Cutting an 11-site piece of the triangular lattice into fragments: lower bounds in the extended Hubbard model

The sites, with one orbital each, lie on a triangular grid:

   1
 2   3
       4   5   6   7
     8   9  10  11

The 17 nearest-neighbour bonds are 1–2–…–7, 8–9–10–11, 1–3, 4–8, 4–9, 5–9, 5–10, 6–10, 6–11 and 7–11. The Hamiltonian is H = −t Σ hᵢⱼ + U Σ nᵢ↑nᵢ↓ + V Σ (nᵢ − 1)(nⱼ − 1), where hᵢⱼ = Σσ (c†ᵢσ cⱼσ + h.c.) hops along a bond. Here t = −1, U = 6 and V = 3 on the bonds, so energies are in units of |t|.

We bound E₀, the lowest energy of this finite lattice model with 11 electrons, using interacting pieces of at most five sites.

Bounds are rounded outwards (lower ones down, upper ones up, after a tiny safety margin that can shift even round values). Gaps and percentages come from the printed numbers.

From above, the best determinant found gives −6.909 and a Lanczos vector of spin 1/2 over 213,444 determinants gives E₀ ≤ −8.531, with a hopping energy of −13.3. For a lower bound, put xᵢ = nᵢ − 1 and qᵢ = xᵢ²/2. Since Σxᵢ = 0, the on-site terms equal 6Σqᵢ, and any multiple μΣxᵢ can be subtracted. If H is cut into pieces, E₀ is at least the sum of their lowest eigenvalues, each taken over all electron numbers N and spins S (Anderson's bound).

Start with the bonds. Each term is shared equally among those of the 17 pieces that contain it. Here μ = 0. Like pieces share a row.

piece | how many | N, S | energy ≥
h₁₂ + 3(q₁ + q₂) + 3x₁x₂ | 1 | 2, 0 | −2.00001
h₁₃ + 3q₁ + 2q₃ + 3x₁x₃ | 3 | 2, 0 | −2.26557
h₃₄ + 2q₃ + (3/2)q₄ + 3x₃x₄ | 3 | 2, 0 | −2.72039
h₄₅ + (3/2)(q₄ + q₅) + 3x₄x₅ | 7 | 2, 0 | −2.88601
h₄₈ + (3/2)q₄ + 3q₈ + 3x₄x₈ | 3 | 2, 0 | −2.40986

So E₀ ≥ −2.00001 − 3×2.26557 − 3×2.72039 − 7×2.88601 − 3×2.40986 = −44.38954. The pieces' ground states disagree: ⟨q₃⟩ is 0.281 in {1, 3} but 0.325 in {3, 4} (the symmetry-averaged trial state has 0.139). Moving a little of a term to the piece where it contributes the higher energy raises the sum.

The next table tunes the shares, then adds a free-electron piece that spans the whole graph (its minimum is −Σ|one-electron levels|), and then lets overlapping pieces trade terms Sᵢ·Sⱼ, xᵢxⱼ and longer hops that cancel in the sum. Each entry has its own tuned μ. A piece that lies inside a larger one is dropped. A linking piece is a bond that those rings miss, with its neighbours if that makes at most six.

pieces | how many | sites in each | equal | tuned | free piece | trades | gap/hopping energy | seconds
bonds | 17 | 2 | −44.39 | −44.18 | −31.83 | −31.83 | 175% | 1.8
stars (a site and its neighbours) | 6 | 4–5 | −12.35 | −9.95 | −9.95 | −9.84 | 9.8% | 4.6
connected triples | 26 | 3 | −22.80 | −15.79 | −13.43 | −13.32 | 36% | 8.6
triangles with linking pieces | 8 | 2–3 | −19.71 | −17.05 | −13.57 | −13.57 | 38% | 1.2
connected sets of four | 41 | 4 | −24.34 | −11.72 | −11.54 | −11.22 | 20% | 43
fused triangles (joined in pairs where they share a bond) with linking pieces | 7 | 2–4 | −16.37 | −14.22 | −12.43 | −12.24 | 28% | 2.0

For the stars, the three steps remove 63%, 0% and 3% of the equal shares' gap.

Here is a whole certificate on the stars, with the shares from the column “tuned” rounded. Here μ = −0.26. A piece's slack is its mean in the trial state less its bound.

piece | copies | N, S | energy ≥ | slack
h₁₂ + h₁₃ + h₂₃ + 0.37h₃₄ + 6(q₁ + q₂) + 4.46q₃ + 0.36q₄ + 0.26(x₁ + x₂) + 0.36x₃ − 0.05x₄ + 3(x₁x₂ + x₁x₃ + x₂x₃) + 1.49x₃x₄ | 1 | 4, 0 | −2.044 | 0.177
0.63h₃₄ + 0.56h₄₅ + 0.7h₄₈ + 0.53h₄₉ + 0.23h₅₉ + 0.26h₈₉ + 1.54q₃ + 4.5q₄ + 0.96q₅ + 2.88q₈ + 0.77q₉ − 0.1x₃ + 0.25x₄ + 0.04x₅ + 0.18x₈ + 0.15x₉ + 1.51x₃x₄ + 1.68x₄x₅ + 2.07x₄x₈ + 1.42x₄x₉ + 0.26x₅x₉ + 1.15x₈x₉ | 1 | 5, 1/2 | −1.728 | 0.321
0.19h₄₅ + 0.09h₄₉ + 0.28h₅₆ + 0.22h₅₉ + 0.3h₅,₁₀ + 0.14h₆,₁₀ + 0.18h₉,₁₀ + 0.41q₄ + 2.41q₅ + 0.44q₆ + 0.56q₉ + 0.7q₁₀ + 0.3x₅ + 0.02x₆ + 0.07x₉ + 0.18x₁₀ + 0.81x₄x₅ + 0.22x₄x₉ + 0.63x₅x₆ + 0.8x₅x₉ + 0.89x₅x₁₀ + 0.27x₆x₁₀ + 0.45x₉x₁₀ | 1 | 7, 1/2 | −0.813 | 0.236
0.25h₄₅ + 0.3h₄₈ + 0.38h₄₉ + 0.37h₅₉ + 0.14h₅,₁₀ + 0.74h₈₉ + 0.46h₉,₁₀ + 0.73q₄ + 0.95q₅ + 3.12q₈ + 4.17q₉ + 0.9q₁₀ + 0.06x₄ − 0.05x₅ + 0.08x₈ + 0.01x₉ − 0.14x₁₀ + 0.51x₄x₅ + 0.93x₄x₈ + 1.36x₄x₉ + 1.63x₅x₉ + 0.57x₅x₁₀ + 1.85x₈x₉ + 1.75x₉x₁₀ | 1 | 5, 1/2 | −1.603 | 0.245
0.46h₅₆ + 0.17h₅,₁₀ + h₆₇ + h₇,₁₁ + 0.56h₆,₁₀ + 0.85h₆,₁₁ + 0.73h₁₀,₁₁ + 0.74q₅ + 4.69q₆ + 6q₇ + 1.47q₁₀ + 5.35q₁₁ − 0.27x₅ + 0.16x₆ + 0.26x₇ − 0.14x₁₀ + 0.28x₁₁ + 1.71x₅x₆ + 0.37x₅x₁₀ + 3(x₆x₇ + x₇x₁₁) + 1.63x₆x₁₀ + 2.68x₆x₁₁ + 1.94x₁₀x₁₁ | 1 | 4, 0 | −2.653 | 0.183
0.26h₅₆ + 0.18h₅₉ + 0.39h₅,₁₀ + 0.3h₆,₁₀ + 0.15h₆,₁₁ + 0.36h₉,₁₀ + 0.27h₁₀,₁₁ + 0.94q₅ + 0.87q₆ + 0.5q₉ + 2.93q₁₀ + 0.65q₁₁ + 0.24x₅ + 0.08x₆ + 0.03x₉ + 0.36x₁₀ − 0.02x₁₁ + 0.66x₅x₆ + 0.31x₅x₉ + 1.17x₅x₁₀ + 1.1x₆x₁₀ + 0.32x₆x₁₁ + 0.8x₉x₁₀ + 1.06x₁₀x₁₁ | 1 | 5, 1/2 | −1.131 | 0.278

So E₀ ≥ −2.044 − 1.728 − 0.813 − 1.603 − 2.653 − 1.131 = −9.972. The slacks add up to 1.440, which is this certificate's gap up to rounding, and 22% of that lies in the piece on {3, 4, 5, 8, 9}. The best entry in the table of all the cuts gives −9.84 ≤ E₀ ≤ −8.531.